Both bounds from the moments of r₁₂: masses 3 and 1 with the repulsion 1/(2r²)

In the 3D continuum, two particles around a fixed centre have, in scaled units,
H = p₁²/6 + p₂²/2 − 1/r₁ − 1/r₂ + V, with V = 1/(2r₁₂²).
Bound the lowest energy E.

Final and intermediate bounds are rounded outwards (lower ones down, upper ones up), with their terms rounded in the safe direction and Δ down. Gaps come from the printed bounds.

1. The bare state. Without V the ground state is φ = exp(−3r₁ − r₂), at −2, and the next level is 3/8 higher. That alone gives E ≥ −2. Convolving the two clouds gives u = r₁₂ the density −(81u/64 − 81u²/16)e^(−2u) + (81u/64 + 27u²/16)e^(−6u), so
⟨1/u²⟩ = 45/16 − (81/64)·ln(3) ≈ 1.42207, ⟨1/u⟩ = 57/64, ⟨u⟩ = 205/128, ⟨u²⟩ = 10/3, ⟨u³⟩ = 9851/1152, ⟨u⁴⟩ = 235/9, ⟨u⁵⟩ = 639755/6912, ⟨u⁶⟩ = 30275/81.

2. Lower bounds. For any f(u), write ⟨f⟩φ as fφ plus a part orthogonal to φ. A state's overlap with the first is limited by its ⟨V⟩, and with the second by its excitation energy, through Cauchy–Schwarz. So E ≥ −2 + Δ whenever 0 < Δ < 3/8 and ⟨f⟩²/Δ ≥ ⟨f²/V⟩ + Var f/(3/8 − Δ).
f = 1 is Bazley's choice: ⟨1/V⟩ ≤ 6.6667 allows Δ = 0.1499, so E ≥ −1.8501.
f = 1 − 0.22u: f² = 1 − 0.44u + 0.0484u², ⟨f⟩ ≥ 0.64765, ⟨f²/V⟩ ≤ 1.6692 and Var f ≤ 0.03719. As 0.64765²/0.2197 ≥ 1.6692 + 0.03719/(3/8 − 0.2197), E ≥ −1.7803.
f = 1 − 0.35u + 0.033u²: f² = 1 − 0.7u + 0.1885u² − 0.0231u³ + 0.001089u⁴, ⟨f⟩ ≥ 0.54945, ⟨f²/V⟩ ≤ 1.0768 and Var f ≤ 0.03625. As 0.54945²/0.228 ≥ 1.0768 + 0.03625/(3/8 − 0.228), E ≥ −1.772.

3. Upper bounds. The trial state g(u)φ lies ⟨(2/3)g′² + Vg²⟩/⟨g²⟩ above −2.
g = 1: E ≤ −2 + 0.71104 ≤ −1.2889.
g = 1 + 4u: g² = 1 + 8u + 16u² and g′² = 16, so E ≤ −2 + (10.67 + 12.274)/67.145 ≤ −1.6582.
g = 1 + 2u + 0.3u²: g² = 1 + 4u + 4.6u² + 1.2u³ + 0.09u⁴ and g′² = 4 + 2.4u + 0.36u², so E ≤ −2 + (6.030 + 5.9033)/35.351 ≤ −1.6624.

Result: −1.772 ≤ E ≤ −1.6624. Relative to the trial energy's rise above step 1, 0.3376, the gaps are 55.6% (constant f), 34.9% (linear f) and 32.5% (quadratic f).

Second case. Two particles around a fixed centre have, in scaled units,
H = p₁²/6 + p₂²/2 − 1/r₁ − 1/r₂ + V, with V = 1/(3r₁₂²).

1. The bare state. As in the last case.

2. Lower bounds. Now E ≥ −2 + Δ whenever 0 < Δ < 3/8 and ⟨f⟩²/Δ ≥ ⟨f²/V⟩ + Var f/(3/8 − Δ).
f = 1 is Bazley's choice: ⟨1/V⟩ ≤ 10 allows Δ = 0.1000, so E ≥ −1.9.
f = 1 − 0.24u: f² = 1 − 0.48u + 0.0576u², ⟨f⟩ ≥ 0.61562, ⟨f²/V⟩ ≤ 2.1983 and Var f ≤ 0.04426. As 0.61562²/0.1577 ≥ 2.1983 + 0.04426/(3/8 − 0.1577), E ≥ −1.8423.
f = 1 − 0.43u + 0.048u²: f² = 1 − 0.86u + 0.2809u² − 0.04128u³ + 0.002304u⁴, ⟨f⟩ ≥ 0.47132, ⟨f²/V⟩ ≤ 1.0629 and Var f ≤ 0.04401. As 0.47132²/0.1733 ≥ 1.0629 + 0.04401/(3/8 − 0.1733), E ≥ −1.8267.

3. Upper bounds. The trial state g(u)φ lies ⟨(2/3)g′² + Vg²⟩/⟨g²⟩ above −2.
g = 1: E ≤ −2 + 0.47403 ≤ −1.5259.
g = 1 + 1.5u: g² = 1 + 3u + 2.25u² and g′² = 2.25, so E ≤ −2 + (1.5 + 2.1147)/13.304 ≤ −1.7282.
A quadratic term would gain less than 0.0008 (uncertified).

Result: −1.8267 ≤ E ≤ −1.7282. Relative to the trial energy's rise above step 1, 0.2718, the gaps are 63.2% (constant f), 42.0% (linear f) and 36.2% (quadratic f).

Third case. Two particles around a fixed centre have, in scaled units,
H = p₁²/6 + p₂²/2 − 1/r₁ − 1/r₂ + V, with V = 1/(4r₁₂²).

1. The bare state. As in the last case.

2. Lower bounds. Now E ≥ −2 + Δ whenever 0 < Δ < 3/8 and ⟨f⟩²/Δ ≥ ⟨f²/V⟩ + Var f/(3/8 − Δ).
f = 1 is Bazley's choice: ⟨1/V⟩ ≤ 13.334 allows Δ = 0.0749, so E ≥ −1.9251.
f = 1 − 0.24u: f² = 1 − 0.48u + 0.0576u², ⟨f⟩ ≥ 0.61562, ⟨f²/V⟩ ≤ 2.931 and Var f ≤ 0.04426. As 0.61562²/0.1220 ≥ 2.931 + 0.04426/(3/8 − 0.1220), E ≥ −1.878.
f = 1 − 0.46u + 0.053u²: f² = 1 − 0.92u + 0.3176u² − 0.04876u³ + 0.002809u⁴, ⟨f⟩ ≥ 0.43994, ⟨f²/V⟩ ≤ 1.1837 and Var f ≤ 0.04807. As 0.43994²/0.1394 ≥ 1.1837 + 0.04807/(3/8 − 0.1394), E ≥ −1.8606.

3. Upper bounds. The trial state g(u)φ lies ⟨(2/3)g′² + Vg²⟩/⟨g²⟩ above −2.
g = 1: E ≤ −2 + 0.35552 ≤ −1.6444.
g = 1 + 0.9u: g² = 1 + 1.8u + 0.81u² and g′² = 0.81, so E ≤ −2 + (0.54 + 0.95880)/6.5828 ≤ −1.7723.
A quadratic term would gain less than 0.0006 (uncertified).

Result: −1.8606 ≤ E ≤ −1.7723. Relative to the trial energy's rise above step 1, 0.2277, the gaps are 67.1% (constant f), 46.4% (linear f) and 38.8% (quadratic f).